Lehmann's bounds on three ¹Σ⁺ levels of CHeH⁷⁺ (line with spacings R and 2R, R = 0.8 bohr)

Two electrons move in the continuum around fixed nuclei: He, C and H lie on a line in that order, with spacings R and 2R, where R = 0.8. In atomic units Ĥ = h₁ + h₂ + 1/r₁₂, with h = −∇²/2 − 2/r_He − 6/r_C − 1/r_H. Energies omit the nuclear repulsion, 12/0.8 + 6/1.6 + 2/2.4 ≈ 19.583. The point group is C∞v, of whose rotations about the z axis only multiples of 45° are used to sort the states. In the sector ¹Σ⁺ (totally symmetric), the levels are E₀ ≤ E₁ ≤ …, with each multiplet counted once. Enclose the lowest few together.

Energy bounds are rounded outwards (lower ones and ρ down, upper ones up), and certified gaps are rounded up. Heights above E₀ and their percentages come from the printed bounds.

The states of h below −3.4 are counted by the eigenvalues above 1 of its Birman–Schwinger kernel. Expanding that in 1518 Sturmians, with a bound on the rest, shows that eigenvalue number 15 is at most 0.923, so there are only 14: 6×σ + 3×π + δ. Gaussian orbitals |i⟩ approximate those, and 6×σ + 3×π + δ more, marked °, allow for correlation. Bounds on their residuals prove h ≥ Σ eᵢ|i⟩⟨i| − 3.4(1 − P), where P projects on all 28. These are the main ones used below, with their radius about the centre of charge, their mean inverse distance from each kind of centre (which shows where they sit) and their e:

orbital | √⟨r²⟩ | ⟨1/r_He⟩ | ⟨1/r_C⟩ | ⟨1/r_H⟩ | e
1σ | 0.290 | 1.27 | 5.99 | 0.62 | −21.143
2σ | 0.846 | 2.57 | 1.62 | 0.47 | −9.081
3σ | 0.982 | 0.76 | 1.57 | 0.85 | −6.813
4σ | 1.3 | 1.11 | 1.00 | 0.83 | −4.683
5σ | 1.7 | 0.95 | 0.91 | 0.71 | −4.202
6σ | 1.9 | 0.66 | 0.84 | 0.78 | −3.722
7σ° | 1.3 | 1.77 | 1.30 | 0.51 | −2.199

Without repulsion a configuration has its bare energy, the sum of its e. A state with an electron outside P is only known to lie above −21.143 − 3.4 = −24.543, a ceiling on every bound from these orbitals. Bazley's projection restores part of the repulsion: by Cauchy–Schwarz, 1/r₁₂ is at least the operator that is (Q r₁₂ Q)⁻¹ on a set Q of configurations and 0 elsewhere, so that replacement lowers every level.

Alone in Q, a configuration is lifted by 1/⟨r₁₂⟩, which is less than its true ⟨1/r₁₂⟩, while the others stay at their bare energies. The lowest few are:

sector | configuration | bare | ⟨r₁₂⟩ | bare + 1/⟨r₁₂⟩ | ⟨1/r₁₂⟩
¹Σ⁺ | (1σ)² | −21.143 − 21.143 = −42.286 | 0.3657 | −39.55 | 3.74
¹Σ⁺ | 1σ 2σ | −21.143 − 9.081 = −30.224 | 0.8047 | −28.98 | 1.64
¹Σ⁺ | 1σ 3σ | −21.143 − 6.813 = −27.956 | 0.9362 | −26.89 | 1.50
¹Σ⁺ | 1σ 4σ | −21.143 − 4.683 = −25.826 | 1.244 | −25.02 | 0.991
¹Σ⁺ | 1σ 5σ | −21.143 − 4.202 = −25.345 | 1.568 | −24.71 | 0.923
¹Σ⁺ | 1σ 6σ | −21.143 − 3.722 = −24.865 | 1.803 | −24.31 | 0.798
¹Σ⁺ | 1σ 7σ° | −21.143 − 2.199 = −23.342 | 1.180 | −22.49 | 1.25

That projection supplies a ρ ≤ Eₙ. Take the lowest n Ritz functions ψ of K correlated Gaussians, with upper bounds λ and residuals r = (Ĥ − λ)ψ. If their matrix of (Ĥ − x)(Ĥ − ρ) has k negative eigenvalues, then at least k levels lie between x and ρ, so Eₙ₋ₖ > x. That is Lehmann's bound. Even with half its kinetic energy, h is certified to stay above −42. So with T the electrons' kinetic energy and any s > 0, Ĥ + c ≥ (T + s)/2 for c = 84 + s/2. Dividing the product by Ĥ + c gives a weighted bound, in which (ρ + c)μ takes the place of ‖r‖² when x is near λ, for a certified μ ≥ 2⟨r|(T + s)⁻¹|r⟩. For comparison, "one by one" estimates the gap from applying that to single functions from the top down, each taking as its ρ the better of the result for the level above and Bazley's bound on it.

¹Σ⁺ has 12·13/2 (σ⊗σ) + 6·7/2 (π⊗π) + 2·3/2 (δ⊗δ) = 102 configurations. With Q made from the lowest orbitals:

orbitals | size of Q | E₀ ≥ | E₁ ≥ | E₂ ≥ | E₃ ≥
1 | 1 | −39.552 | −30.224 | −27.956 | −25.826
2 | 3 | −39.510 | −28.950 | −27.956 | −25.826
4 | 4 | −39.502 | −28.947 | −27.956 | −25.826
5 | 7 | −39.446 | −28.944 | −26.843 | −25.826
7 | 16 | −39.435 | −28.888 | −26.833 | −25.017
14 | 28 | −39.409 | −28.883 | −26.781 | −25.017
21 | 61 | −39.326 | −28.799 | −26.712 | −24.973
28 | 102 | −38.965 | −28.718 | −26.619 | −24.942

Take n = 3, ρ = −24.942, s = 20 and c = 94. In brackets is each Ritz value's gap to its weighted lower bound, with both rounded outwards:

K | λ₀ | λ₁ | λ₂ | seconds
12 | −38.544 (2.392) | −28.397 (11.043) | −26.359 (9.828) | 0.2
24 | −38.681 (0.233) | −28.619 (1.663) | −26.520 (2.605) | 0.4
48 | −38.696 (0.048) | −28.657 (0.318) | −26.566 (0.519) | 1.2
96 | −38.7000 (0.0048) | −28.664 (0.031) | −26.572 (0.061) | 3.8
192 | −38.70034 (0.00043) | −28.6649 (0.0031) | −26.5732 (0.0063) | 16
384 | −38.700376 (0.000055) | −28.66502 (0.00055) | −26.5732 (0.0014) | 62

At K = 384, the certified gaps compare with the estimates from the matrix's diagonal alone:

level | ‖r‖²/(ρ − λ) | unweighted gap | μ(ρ + c)/(ρ − λ) | weighted gap | one by one
E₀ | 7.83/13.758376 ≈ 0.57 | 0.58 | 1.08×10⁻⁵·69.058/13.758376 ≈ 5.4×10⁻⁵ | 0.000055 | 7.0×10⁻⁵
E₁ | 5.65/3.72302 ≈ 1.5 | 3.3 | 2.88×10⁻⁵·69.058/3.72302 ≈ 0.00053 | 0.00055 | 0.00093
E₂ | 8.78/1.6312 ≈ 5.4 | 3.7 | 2.93×10⁻⁵·69.058/1.6312 ≈ 0.0012 | 0.0014 | 0.0012

level | leading configurations (uncertified) | best enclosure | height above E₀
E₀ | (1σ)² 99% | [−38.700431, −38.700376] | —
E₁ | 1σ 2σ 98% | [−28.66557, −28.66502] | [10.034806, 10.035411] (±0.0030%)
E₂ | 1σ 3σ 96% | [−26.5746, −26.5732] | [12.125776, 12.127231] (±0.0060%)